A conformal image of the disc, of degree 13 and with twofold symmetry

The region is the image of |z| < 1 under f = z + z³/4 + 3z⁵/20 + z⁷/14 + z⁹/18 + z¹¹/22 + z¹³/52. Bound the lowest eigenvalue λ of the continuum −∇² with a hard wall.

Bounds are rounded outwards (lower ones down, upper ones up). Gaps and percentages come from the printed bounds.

Here f′ = 1 + 3z²/4 + 3z⁴/4 + z⁶/2 + z⁸/2 + z¹⁰/2 + z¹²/4. As (1 − z²)f′ = 1 − z²/4 − z⁶/4 − z¹²/4 − z¹⁴/4 has a positive real part, f is close-to-convex and so one-to-one (Kaplan). Pulled back to the disc, with z = r exp(iθ), the problem is −∇²ψ = λ|f′|²ψ. The area is π(1 + 3/16 + 9/80 + 1/28 + 1/36 + 1/44 + 1/208) ≤ 1.39103π, so with j = 2.4048255…, Faber–Krahn gives λ ≥ j²/1.39103 ≥ 4.157. The trial state 1 − r² gives λ ≤ 1/(1/6 + 3/320 + 3/1120 + 1/2016 + 1/3960 + 1/6864 + 1/43680) ≤ 5.567. The torsion function solves −∇²w₁ = |f′|² term by term:

source | term of w₁ | ∫source×w₁/π
1 | (1 − r²)/4 | 0.143776
9r⁴/16 | (1 − r⁶)/64 | 0.014209
9r⁸/16 | 9(1 − r¹⁰)/1600 | 0.005850
r¹²/4 | (1 − r¹⁴)/784 | 0.001419
r¹⁶/4 | (1 − r¹⁸)/1296 | 0.000894
r²⁰/4 | (1 − r²²)/1936 | 0.000616
r²⁴/16 | (1 − r²⁶)/10816 | 0.000112
3r²/2 × cos 2θ | (r² − r⁴)/8 × cos 2θ | 0.011663
9r⁶/8 × cos 2θ | 3(r² − r⁸)/160 × cos 2θ | 0.003691
3r¹⁰/4 × cos 2θ | 3(r² − r¹²)/560 × cos 2θ | 0.001363
r¹⁴/2 × cos 2θ | (r² − r¹⁶)/504 × cos 2θ | 0.000579
r¹⁸/2 × cos 2θ | (r² − r²⁰)/792 × cos 2θ | 0.000402
r²²/4 × cos 2θ | (r² − r²⁴)/2288 × cos 2θ | 0.000148
3r⁴/2 × cos 4θ | 3(r⁴ − r⁶)/40 × cos 4θ | 0.002883
3r⁸/4 × cos 4θ | (r⁴ − r¹⁰)/112 × cos 4θ | 0.000798
3r¹²/4 × cos 4θ | (r⁴ − r¹⁴)/240 × cos 4θ | 0.000508
r¹⁶/2 × cos 4θ | (r⁴ − r¹⁸)/616 × cos 4θ | 0.000235
r²⁰/4 × cos 4θ | (r⁴ − r²²)/1872 × cos 4θ | 0.000086
r⁶ × cos 6θ | (r⁶ − r⁸)/28 × cos 6θ | 0.000594
3r¹⁰/4 × cos 6θ | (r⁶ − r¹²)/144 × cos 6θ | 0.000284
3r¹⁴/4 × cos 6θ | 3(r⁶ − r¹⁶)/880 × cos 6θ | 0.000198
r¹⁸/4 × cos 6θ | (r⁶ − r²⁰)/1456 × cos 6θ | 0.000048
r⁸ × cos 8θ | (r⁸ − r¹⁰)/36 × cos 8θ | 0.000262
3r¹²/4 × cos 8θ | (r⁸ − r¹⁴)/176 × cos 8θ | 0.000136
3r¹⁶/8 × cos 8θ | 3(r⁸ − r¹⁸)/2080 × cos 8θ | 0.000050
r¹⁰ × cos 10θ | (r¹⁰ − r¹²)/44 × cos 10θ | 0.000110
3r¹⁴/8 × cos 10θ | (r¹⁰ − r¹⁶)/416 × cos 10θ | 0.000030
r¹²/2 × cos 12θ | (r¹² − r¹⁴)/104 × cos 12θ | 0.000013

The last column adds up to m₁ ≤ 0.19096. The disc with the same torsional rigidity πm₁ has a lower level (Kohler-Jobin), so λ ≥ j²/√(8m₁) ≥ 4.6789. Iterate −∇²wₙ₊₁ = |f′|²wₙ exactly, with mₙ = ∫|f′|²wₙ/π and m₀ = area/π. Then wₙ has the energy m₂ₙ₋₁/m₂ₙ, an upper bound, and the variance m₂ₙ₋₂/m₂ₙ − (m₂ₙ₋₁/m₂ₙ)². From below, Payne–Rayner's (∫ψ)² ≥ (4π/λ)∫ψ² gives λ²ⁿ⁺¹ ≥ 4/m₂ₙ, and Temple can use λ₂ ≥ 8.31, twice Faber–Krahn's bound (Krahn–Szegő).

n | m₂ₙ₋₁ | m₂ₙ | variance | Payne–Rayner | Temple | upper | Temple's gap/upper | time so far
1 | 0.1909577 | 0.03492803 | 9.9355 | 4.8561 | 1.972 | 5.468 | 64% | 7 ms
2 | 0.006627882 | 0.001268683 | 0.24 | 5.0088 | 5.146 | 5.2243 | 1.5% | 60 ms
3 | 0.0002434870 | 4.677186×10⁻⁵ | 0.0241 | 5.0650 | 5.1980 | 5.20585 | 0.15% | 0.2 s

The best mixtures of the first two, three and four iterates put λ in [5.165, 5.211], [5.2023, 5.2034] and [5.203277, 5.203282]. Against the last upper bound, Faber–Krahn is 20% too low, and Kohler-Jobin 10%.